Is Seidl's plan optimal for four particles with a Lorentzian repulsion?

On a continuous line, the unit cells from x = 0 to 10 have constant densities ρ = A 0.6, B 0.3, C 0.15, D 0.3, E 0.55, F 0.7, G 0.6, H 0.35, J 0.15, K 0.3. Pairs at distance d repel with w = 30.25/(d² + 30.25). V is the least mean repulsion of any plan, a joint distribution of the 4 positions with density ρ.

Bounds on V are rounded outwards (lower ones down, upper ones up), and percentages come from the printed numbers. Numbers after “at least” are rounded down, and those after “within” up, as is the constant κ.

With ∫xρ = 19.15 and ∫x²ρ ≈ 121.033, the mean d² of a pair is at most (2/3)(121.033 − 366.723/4) ≈ 19.57, which would need a fixed centre of mass. As w is falling and convex in d², V ≥ 3.643.

The running totals of ρ are 0.6, 0.9, 1.05, 1.35, 1.9, 2.6, 3.2, 3.55, 3.7, 4. Seidl's plan puts particles where they reach t, t + 1, t + 2 and t + 3, for t uniform in (0, 1), moving linearly through
t | positions | repulsion, at the unrounded positions
0 | 0, 2.67, 5.14, 6.67 | 4.162
0.05 | 0.08, 3, 5.21, 6.75 | 4.191
0.2 | 0.33, 3.5, 5.43, 7 | 4.221
0.35 | 0.58, 4, 5.64, 7.43 | 4.198
0.55 | 0.92, 4.36, 5.93, 8 | 4.137
0.6 | 1, 4.45, 6, 8.33 | 4.067
0.7 | 1.33, 4.64, 6.17, 9 | 3.971
0.9 | 2, 5, 6.5, 9.67 | 3.973
1 | 2.67, 5.14, 6.67, 10 | 4.067
Integrating over t gives V ≤ 4.108138. The plan would be optimal if w were convex in d, but w is concave below d ≈ 3.18. The tangent at d = 5.5 stays under w down to 0, and using it on that stretch makes w convex and gives V ≥ 3.922197. The two differ because neighbours come within 1.50.

A plan on cell centres becomes a continuous one, with the same distances, when all particles slide together across their cells. This one gives V ≤ 4.093:
probability | cells | d | repulsion, rounded
0.15 | ADGG | 3, 6, 6, 3, 3, 0 | 0.771 + 0.457 + 0.457 + 0.771 + 0.771 + 1.000 = 4.227
0.1 | ADGH | 3, 6, 7, 3, 4, 1 | 0.771 + 0.457 + 0.382 + 0.771 + 0.654 + 0.968 = 4.003
0.15 | AEFH | 4, 5, 7, 1, 3, 2 | 0.654 + 0.548 + 0.382 + 0.968 + 0.771 + 0.883 = 4.206
0.15 | AEFJ | 4, 5, 8, 1, 4, 3 | 0.654 + 0.548 + 0.321 + 0.968 + 0.654 + 0.771 = 3.916
0.05 | AEGG | 4, 6, 6, 2, 2, 0 | 0.654 + 0.457 + 0.457 + 0.883 + 0.883 + 1.000 = 4.334
0.2 | BEFK | 3, 4, 8, 1, 5, 4 | 0.771 + 0.654 + 0.321 + 0.968 + 0.548 + 0.654 = 3.916
0.1 | BFFK | 4, 4, 8, 0, 4, 4 | 0.654 + 0.654 + 0.321 + 1.000 + 0.654 + 0.654 = 3.937
0.05 | CCGH | 0, 4, 5, 4, 5, 1 | 1.000 + 0.654 + 0.548 + 0.654 + 0.548 + 0.968 = 4.372
0.05 | CDGH | 1, 4, 5, 3, 4, 1 | 0.968 + 0.654 + 0.548 + 0.771 + 0.654 + 0.968 = 4.563

For a lower bound, take any plan and round each coordinate up or down at random, independently and without bias, to a mesh of spacing h. That adds a variance of h²/6 on average, so if w″ ≤ κ the repulsion rises by at most κh²/6 for each pair, or κh² in all. Here w″ peaks at d² = 30.25, and κ = 0.0166 suffices. Whatever the plan, each cell's weight goes equally to its ends, giving node occupations m. So for any potential u on the nodes, the rounded plan costs at least the mesh bound, Σmu + min(repulsion − Σu), minimized over all their configurations. For h = 1, with an optimal u rounded:
x = 0, 1, 2, 3, 4, 5, 6, 7, 8, 9, 10: m = 0.3, 0.45, 0.225, 0.225, 0.425, 0.625, 0.65, 0.475, 0.25, 0.225, 0.15; u = 0.06, 0.328, 0.601, 0.83, 0.943, 1.016, 0.984, 0.813, 0.551, 0.262, 0
Rounded down, Σmu is 2.7458 and the minimum is 1.3140, with particles at 2, 3, 6 and 8.

Finer meshes, with upper bounds from sliding plans across cells of side h (the best of which stands for V in gap/V), give
h | nodes | mesh bound | κh², rounded up | V ≥ | V ≤ | gap/V | time
1 | 11 | 4.059 | 0.017 | 4.042 | 4.093 | 1.3% | 0.01 s
1/2 | 21 | 4.0718 | 0.0042 | 4.0676 | 4.0799 | 0.30% | 0.02 s
1/4 | 41 | 4.07462 | 0.00104 | 4.07358 | 4.07659 | 0.074% | 0.1 s
1/8 | 81 | 4.07532 | 0.00026 | 4.07506 | 4.07584 | 0.019% | 1 s
1/16 | 161 | 4.075521 | 0.000065 | 4.075456 | 4.075650 | 0.0048% | 21 s

In the finest mesh plan, particles can coincide, and the centre of mass has variance 0.17, against 0.50 in Seidl's. A particle's mean distance to its nearest neighbour, by its cell, is (uncertified)
cell | A | B | C | D | E | F | G | H | J | K
Seidl's plan | 3.25 | 3.23 | 2.61 | 1.93 | 1.56 | 1.58 | 1.53 | 1.82 | 2.46 | 3.08
mesh plan | 3.54 | 3.35 | 0.53 | 2.39 | 1.18 | 0.81 | 0.59 | 1.44 | 2.93 | 4.09

The best of these bounds are 4.075456 ≤ V ≤ 4.075650, so Seidl's plan is too high by at least 0.79%. Changing the range in w = s/(d² + s), and taking the better of the mesh h = 1/8 and the bounds from Seidl's plan:
s | V ≥ | V ≤ | Seidl's plan | which is
2.25 | 1.2237 | 1.2238 | 1.2238 | optimal, as the tangent at d = 1.5 leaves w unchanged at all its distances
12.25 | 3.0388 | 3.0402 | 3.0477 | too high by at least 0.24%
81 | 4.9800 | 4.9805 | 5.0161 | too high by at least 0.71%
272.25 | 5.6195 | 5.6198 | 5.6405 | too high by at least 0.36%